Where Temple's bound loses for ¹A₁, ³A₁ and ³E in HeH₄⁴⁺ (centred tetrahedron, R = 2 bohr)

Two electrons move in the continuum around fixed nuclei: He, H(2), H(3) and H(4) form a regular tetrahedron, at a distance R from H(1) at its centre, where R = 2. In atomic units Ĥ = h₁ + h₂ + 1/r₁₂, with h = −∇²/2 − 1/r_H(1) − 2/r_He − 1/r_H(2) − 1/r_H(3) − 1/r_H(4). Energies omit the nuclear repulsion, 3·1/2 + 2/2 + 3·1/3.266 + 3·2/3.266 ≈ 5.256. The point group is C3v, with H(1) at (0, 0, 0.33), He at (0, 0, −1.67) and H(2) at (1.89, 0, 1.00) and the others placed by symmetry. In each of the sectors ¹A₁ (totally symmetric), ³A₁ and ³E (transforming like x), the levels are E₀ ≤ E₁ ≤ …, with each multiplet counted once. How is a trial function's residual spread over kinetic energy, and what does weighting it gain?

Bounds are rounded outwards (lower ones and ρ down, upper ones up), and gaps and percentages come from the printed numbers. Gaps, w and w·m are rounded up, and shares of ‖r‖² down.

Certified lower bounds on the levels of h include −3.473 (1a₁), −2.803 (2a₁), −2.187 (1e), −1.911 (3a₁), −1.691 (2e) and −1.680 (4a₁). Their sums bound the levels of Ĥ, as the repulsion is positive. Bazley's projection, 1/r₁₂ ≥ (Q r₁₂ Q)⁻¹ with Q spanned by the pairs of 31 orbitals, restores part of it:

sector | some low configurations without repulsion | Bazley's E₀ ≥ | Bazley's E₁ ≥
¹A₁ | (1a₁)² −6.946, 1a₁ 2a₁ −6.276, (2a₁)² −5.606 | −6.104 | −5.630
³A₁ | 1a₁ 2a₁ −6.276, 1a₁ 3a₁ −5.384, 1a₁ 4a₁ −5.153 | −5.843 | −5.010
³E | 1a₁ 1e −5.660, 1a₁ 2e −5.164, 2a₁ 1e −4.990 | −5.296 | −4.734

For a normalized ψ of K symmetrized correlated Gaussians, λ = ⟨Ĥ⟩ is an upper bound and r = (Ĥ − λ)ψ is the residual. If λ < ρ ≤ E₁, then (Ĥ − E₀)(Ĥ − ρ) ≥ 0, which gives Temple's E₀ ≥ λ − ‖r‖²/(ρ − λ). Even with half its kinetic energy, h is certified to stay above −6.7. So with T the electrons' kinetic energy and any s > 0, Ĥ + c ≥ (T + s)/2 for c = 13.4 + s/2. Dividing the product by Ĥ + c discounts the residual's short wavelengths, and gives the weighted bound E₀ ≥ λ − μ(ρ + c)/(ρ − λ) for a certified μ ≥ 2⟨r|(T + s)⁻¹|r⟩. Both norms are rounded up far enough to cover the rounding of λ.

Both norms come from m(t) = ⟨r|exp(−tT)|r⟩, in which kinetic energies above about 1/t are damped: ‖r‖² = m(0), and μ must be at least 2∫exp(−st)m(t)dt over t > 0. That integrand is convex, so trapezoids overestimate it, and any μ ≥ Σ w·m will do. The weight w is exp(−st) times the lengths of the intervals beside t, with 2/s for the unbounded one. Each sector's first table has m for several bases, and that sum for the largest, all rounded up. Its second compares some smaller bases' gaps with their error, estimated by the height δ of their λ above the best one.

¹A₁ has ρ = −5.63, s = 2 and c = 14.4:

t | m, K = 8 | m, K = 32 | m, K = 128 | w | w·m
0 | 2.93 | 0.916 | 0.144 | 2.00×10⁻⁵ | 2.88×10⁻⁶
2×10⁻⁵ | not computed | not computed | 0.0174 | 0.000100 | 1.74×10⁻⁶
0.0001 | not computed | 0.288 | 0.00555 | 0.000480 | 2.67×10⁻⁶
0.0005 | not computed | 0.124 | 0.00171 | 0.00190 | 3.25×10⁻⁶
0.002 | 0.750 | 0.0545 | 0.000596 | 0.00947 | 5.65×10⁻⁶
0.01 | 0.323 | 0.0147 | 0.000161 | 0.0471 | 7.59×10⁻⁶
0.05 | 0.0958 | 0.00308 | 3.54×10⁻⁵ | 0.172 | 6.09×10⁻⁶
0.2 | 0.0187 | 0.000649 | 6.05×10⁻⁶ | 0.637 | 3.86×10⁻⁶
1 | 0.00163 | 5.35×10⁻⁵ | 3.86×10⁻⁷ | 0.244 | 9.42×10⁻⁸

The sum is at most 3.39×10⁻⁵. With μ = 3.39×10⁻⁵ and λ = −6.054901 the gap is 3.39×10⁻⁵·8.77/0.424901 ≤ 0.000700, against Temple's 0.144/0.424901 ≤ 0.339. So E₀ ∈ [−6.055601, −6.054901].

K | λ | δ | ‖r‖² | μ | Temple gap/δ | weighted gap/δ
1 | −5.635 | 0.420 | 5.32 | 0.621 | 2533 | 2593
2 | −5.878 | 0.177 | 5.15 | 0.255 | 117 | 51
4 | −5.964 | 0.0909 | 4.02 | 0.123 | 132 | 36
8 | −6.026 | 0.0289 | 2.93 | 0.0573 | 256 | 44

³A₁ has ρ = −5.01, s = 5 and c = 15.9:

t | m, K = 16 | m, K = 64 | m, K = 256 | w | w·m
0 | 1.51 | 0.319 | 0.0450 | 5.00×10⁻⁶ | 2.25×10⁻⁷
5×10⁻⁶ | not computed | not computed | 0.00177 | 2.00×10⁻⁵ | 3.54×10⁻⁸
2×10⁻⁵ | not computed | 0.0682 | 0.000695 | 9.50×10⁻⁵ | 6.61×10⁻⁸
0.0001 | not computed | 0.0248 | 0.000241 | 0.000480 | 1.16×10⁻⁷
0.0005 | 0.320 | 0.00776 | 8.88×10⁻⁵ | 0.00190 | 1.69×10⁻⁷
0.002 | 0.131 | 0.00267 | 3.58×10⁻⁵ | 0.00941 | 3.37×10⁻⁷
0.01 | 0.0409 | 0.000760 | 1.26×10⁻⁵ | 0.0457 | 5.76×10⁻⁷
0.05 | 0.00997 | 0.000204 | 3.38×10⁻⁶ | 0.148 | 5.01×10⁻⁷
0.2 | 0.00183 | 3.95×10⁻⁵ | 5.66×10⁻⁷ | 0.203 | 1.15×10⁻⁷

The sum is at most 2.15×10⁻⁶. With μ = 2.15×10⁻⁶ and λ = −5.8331274 the gap is 2.15×10⁻⁶·10.89/0.8231274 ≤ 0.0000285, against Temple's 0.0450/0.8231274 ≤ 0.0547. So E₀ ∈ [−5.8331559, −5.8331274].

K | λ | δ | ‖r‖² | μ | Temple gap/δ | weighted gap/δ
1 | −5.448 | 0.385 | 5.34 | 0.437 | 32 | 28
2 | −5.691 | 0.142 | 5.19 | 0.171 | 54 | 19
4 | −5.783 | 0.0501 | 3.73 | 0.0656 | 96 | 18
8 | −5.818 | 0.0151 | 2.43 | 0.0225 | 199 | 20
16 | −5.8297 | 0.00343 | 1.51 | 0.00633 | 537 | 25

³E has ρ = −4.734, s = 5 and c = 15.9:

t | m, K = 8 | m, K = 32 | m, K = 128 | w | w·m
0 | 2.16 | 0.735 | 0.145 | 2.00×10⁻⁵ | 2.90×10⁻⁶
2×10⁻⁵ | not computed | not computed | 0.0126 | 0.000100 | 1.26×10⁻⁶
0.0001 | not computed | 0.191 | 0.00477 | 0.000480 | 2.29×10⁻⁶
0.0005 | 0.858 | 0.0637 | 0.00159 | 0.00190 | 3.03×10⁻⁶
0.002 | 0.374 | 0.0282 | 0.000649 | 0.00941 | 6.11×10⁻⁶
0.01 | 0.146 | 0.0103 | 0.000219 | 0.0457 | 1.01×10⁻⁵
0.05 | 0.0511 | 0.00276 | 6.40×10⁻⁵ | 0.148 | 9.48×10⁻⁶
0.2 | 0.0149 | 0.000569 | 1.33×10⁻⁵ | 0.203 | 2.70×10⁻⁶

The sum is at most 3.79×10⁻⁵. With μ = 3.79×10⁻⁵ and λ = −5.287289 the gap is 3.79×10⁻⁵·11.166/0.553289 ≤ 0.000765, against Temple's 0.145/0.553289 ≤ 0.263. So E₀ ∈ [−5.288054, −5.287289].

K | λ | δ | ‖r‖² | μ | Temple gap/δ | weighted gap/δ
1 | −4.893 | 0.394 | 4.85 | 0.412 | 77 | 73
2 | −5.143 | 0.144 | 4.85 | 0.167 | 82 | 32
4 | −5.237 | 0.0503 | 3.59 | 0.0607 | 142 | 27
8 | −5.267 | 0.0203 | 2.16 | 0.0236 | 200 | 24

At most 2.72 m(t) of ‖r‖² can lie at kinetic energies T < 1/t, so the rest lies higher. That share is shown for the largest basis, using a lower bound on its ‖r‖². The table also gives the factors by which the error and the two norms fall as K grows, and the enclosure's width relative to the ionization energy (the ion's ground energy, from a separate trial function, less this level's upper bound: −3.472 + 6.054 = 2.582 for ¹A₁, −3.472 + 5.833 = 2.361 for ³A₁, −3.472 + 5.287 = 1.815 for ³E).

sector | share of ‖r‖² | K | δ falls by | μ by | ‖r‖² by | width | seconds for the largest basis
¹A₁ | 1 − 2.72·0.00555/0.143 ≥ 89% at T > 10000 | 2 → 8 | 6.1 | 4.5 | 1.8 | 0.027% | 39
³A₁ | 1 − 2.72·0.00177/0.0449 ≥ 89% at T > 200000 | 4 → 16 | 15 | 10 | 2.5 | 0.0012% | 130
³E | 1 − 2.72·0.0126/0.144 ≥ 76% at T > 50000 | 2 → 8 | 7.1 | 7.1 | 2.2 | 0.042% | 45